Casimir bounds for a Heisenberg magnet in a field on a graph of six sites and six bonds

Site i has spin sᵢ and spin vector Sᵢ (ħ = 1). Enclose the lowest eigenvalue E₀ of
  H = S₁·S₂ + S₂·S₃ + S₃·S₄ + S₃·S₅ + 2S₄·S₆ + 2S₅·S₆ − (3/2)Σᵢ Sᵢᶻ, with spin 1/2 on sites 1, 2, 3, 4 and 5; 1 on site 6

Bounds are rounded outwards (lower ones down, upper ones up). Percentages come from the rounded numbers as printed.

Giving each term its own lowest eigenvalue, E₀ ≥ −49/4. Larger blocks can do better, and the addition of angular momenta solves some of them.

If the spins of two groups of sites add up to p ≥ q, the scalar product of their spin vectors is at least −q(p + 1). Two groups of sites whose spins add up to p and q have, at total spin S, a scalar product of at least [S(S+1) − p(p+1) − q(q+1)]/2. When a block's field μ equals one of its allowed values of S, S(S+1)/2 − μS is least there. Allowing single bonds to take shares of the field, write H as the sum of the left sides in
  (1/2)(−S₁ᶻ) ≥ −1/4
  (1/2)(−S₄ᶻ) ≥ −1/4
  S₁·S₂ − (S₁ + S₂)ᶻ ≥ (2 − 2·(3/4))/2 − 1 = −3/4
  (1/2)S₂·S₃ ≥ −(1/2)·(1/2)·(3/2) = −3/8
  (1/2)[S₂·S₃ − (S₂ + S₃)ᶻ] ≥ (1/2)[(2 − 2·(3/4))/2 − 1] = −3/8
  S₃·S₄ ≥ −(1/2)·(3/2) = −3/4
  S₃·S₅ − (S₃ + S₅)ᶻ ≥ −3/4
  (4/3)S₄·S₆ ≥ −(4/3)·(1/2)·2 = −4/3
  (2/3)[S₄·S₆ − (3/2)(S₄ + S₆)ᶻ] ≥ (2/3)[(15/4 − 3/4 − 2)/2 − 9/4] = −7/6
  (5/3)S₅·S₆ ≥ −(5/3)·(1/2)·2 = −5/3
  (1/3)[S₅·S₆ − (3/2)(S₅ + S₆)ᶻ] ≥ (1/3)[(15/4 − 3/4 − 2)/2 − 9/4] = −7/12
The shared terms add up: −1/2 − 1 = −3/2 for S₁ᶻ, S₃ᶻ; −1/2 − (2/3)·(3/2) = −3/2 for S₄ᶻ; −1 − 1/2 = −3/2 for S₂ᶻ; 1/2 + 1/2 = 1 for S₂·S₃; −1 − (1/3)·(3/2) = −3/2 for S₅ᶻ; 4/3 + 2/3 = 2 for S₄·S₆; −(2/3)·(3/2) − (1/3)·(3/2) = −3/2 for S₆ᶻ; 5/3 + 1/3 = 2 for S₅·S₆. So E₀ ≥ −33/4 = −8.25.

Allowing stars (a site with some of its neighbours), write H as the sum of the left sides in
  S₂·(S₁ + S₃) − (3/2)(S₁ + S₂ + S₃)ᶻ ≥ (15/4 − 3/4 − 2)/2 − 9/4 = −7/4
  (1/2)S₃·(S₄ + S₅) ≥ −(1/2)·(1/2)·2 = −1/2
  (1/2)S₄·(S₃ + S₆) ≥ −(1/2)·(1/2)·(5/2) = −5/8
  (1/2)S₅·(S₃ + S₆) ≥ −5/8
  (3/2)[S₆·(S₄ + S₅) − (S₄ + S₅ + S₆)ᶻ] ≥ (3/2)[(2 − 2·2)/2 − 1] = −3
Here −1·(3/2) = −3/2 for S₂ᶻ, S₁ᶻ, S₃ᶻ; 1/2 + 1/2 = 1 for S₃·S₄, S₃·S₅; 1/2 + 3/2 = 2 for S₄·S₆, S₅·S₆. So E₀ ≥ −13/2 = −6.5.

Allowing bipartite blocks (two groups with every bond between them), write H as the sum of the left sides in
  (1/6)(−S₁ᶻ) ≥ −1/12
  (1/3)[S₁·S₂ − (S₁ + S₂)ᶻ] ≥ (1/3)[(2 − 2·(3/4))/2 − 1] = −1/4
  (1/6)[S₂·S₃ − (S₂ + S₃)ᶻ] ≥ (1/6)[(2 − 2·(3/4))/2 − 1] = −1/8
  (2/3)[S₂·(S₁ + S₃) − (3/2)(S₁ + S₂ + S₃)ᶻ] ≥ −7/6
  (1/6)S₃·(S₂ + S₄ + S₅) ≥ −(1/6)·(1/2)·(5/2) = −5/24
  (7/6)[S₆·(S₄ + S₅) − (S₄ + S₅ + S₆)ᶻ] ≥ (7/6)[(2 − 2·2)/2 − 1] = −7/3
  (11/18)(S₃ + S₆)·(S₄ + S₅) ≥ −(11/18)·1·(5/2) = −55/36
  (2/9)[(S₃ + S₆)·(S₄ + S₅) − (3/2)(S₃ + S₄ + S₅ + S₆)ᶻ] ≥ (2/9)[(15/4 − 15/4 − 2)/2 − 9/4] = −13/18
Here −1/6 − 1/3 − (2/3)·(3/2) = −3/2 for S₁ᶻ; 1/3 + 2/3 = 1 for S₁·S₂; −1/3 − 1/6 − (2/3)·(3/2) = −3/2 for S₂ᶻ; 1/6 + 2/3 + 1/6 = 1 for S₂·S₃; −1/6 − (2/3)·(3/2) − (2/9)·(3/2) = −3/2 for S₃ᶻ; 1/6 + 11/18 + 2/9 = 1 for S₃·S₄, S₃·S₅; 7/6 + 11/18 + 2/9 = 2 for S₄·S₆, S₅·S₆; −7/6 − (2/9)·(3/2) = −3/2 for S₆ᶻ, S₄ᶻ, S₅ᶻ. So E₀ ≥ −77/12 ≥ −6.4167.

For an upper bound, take the state with
  S₃ + S₆ (spin 3/2) and S₄ + S₅ (spin 1) coupled to spin 1/2 up, with scalar product −5/2 and ⟨S₃ᶻ⟩ = 5/18, ⟨S₄ᶻ⟩ = ⟨S₅ᶻ⟩ = −1/6, ⟨S₆ᶻ⟩ = 5/9
  S₁ᶻ = S₂ᶻ = 1/2
In a group of sites at its largest spin p, Sᵢ acts as sᵢ/p times the group's spin, and an inner bond gives sᵢsⱼ. The moments follow from a rule: if spins p and q are coupled to total spin S with Sᶻ = S, the first has the mean z component [S(S+1) + p(p+1) − q(q+1)]/(2S + 2). A bond between separate factors of the state gives ⟨Sᵢᶻ⟩⟨Sⱼᶻ⟩. This gives ⟨H⟩ = (1/2)·(1/2) + (1/2)·(5/18) − 5/12 − 5/12 + 2·(−5/6) + 2·(−5/6) − (3/2)·(3/2) = −217/36 ≤ −6.0277.

Hence −6.4167 ≤ E₀ ≤ −6.0277, a gap of 6.5% of the trial energy's depth below the spectrum's mean (at 0). Numerically (uncertified) E₀ ≈ −6.1147, so the lower bound has 78% of the slack.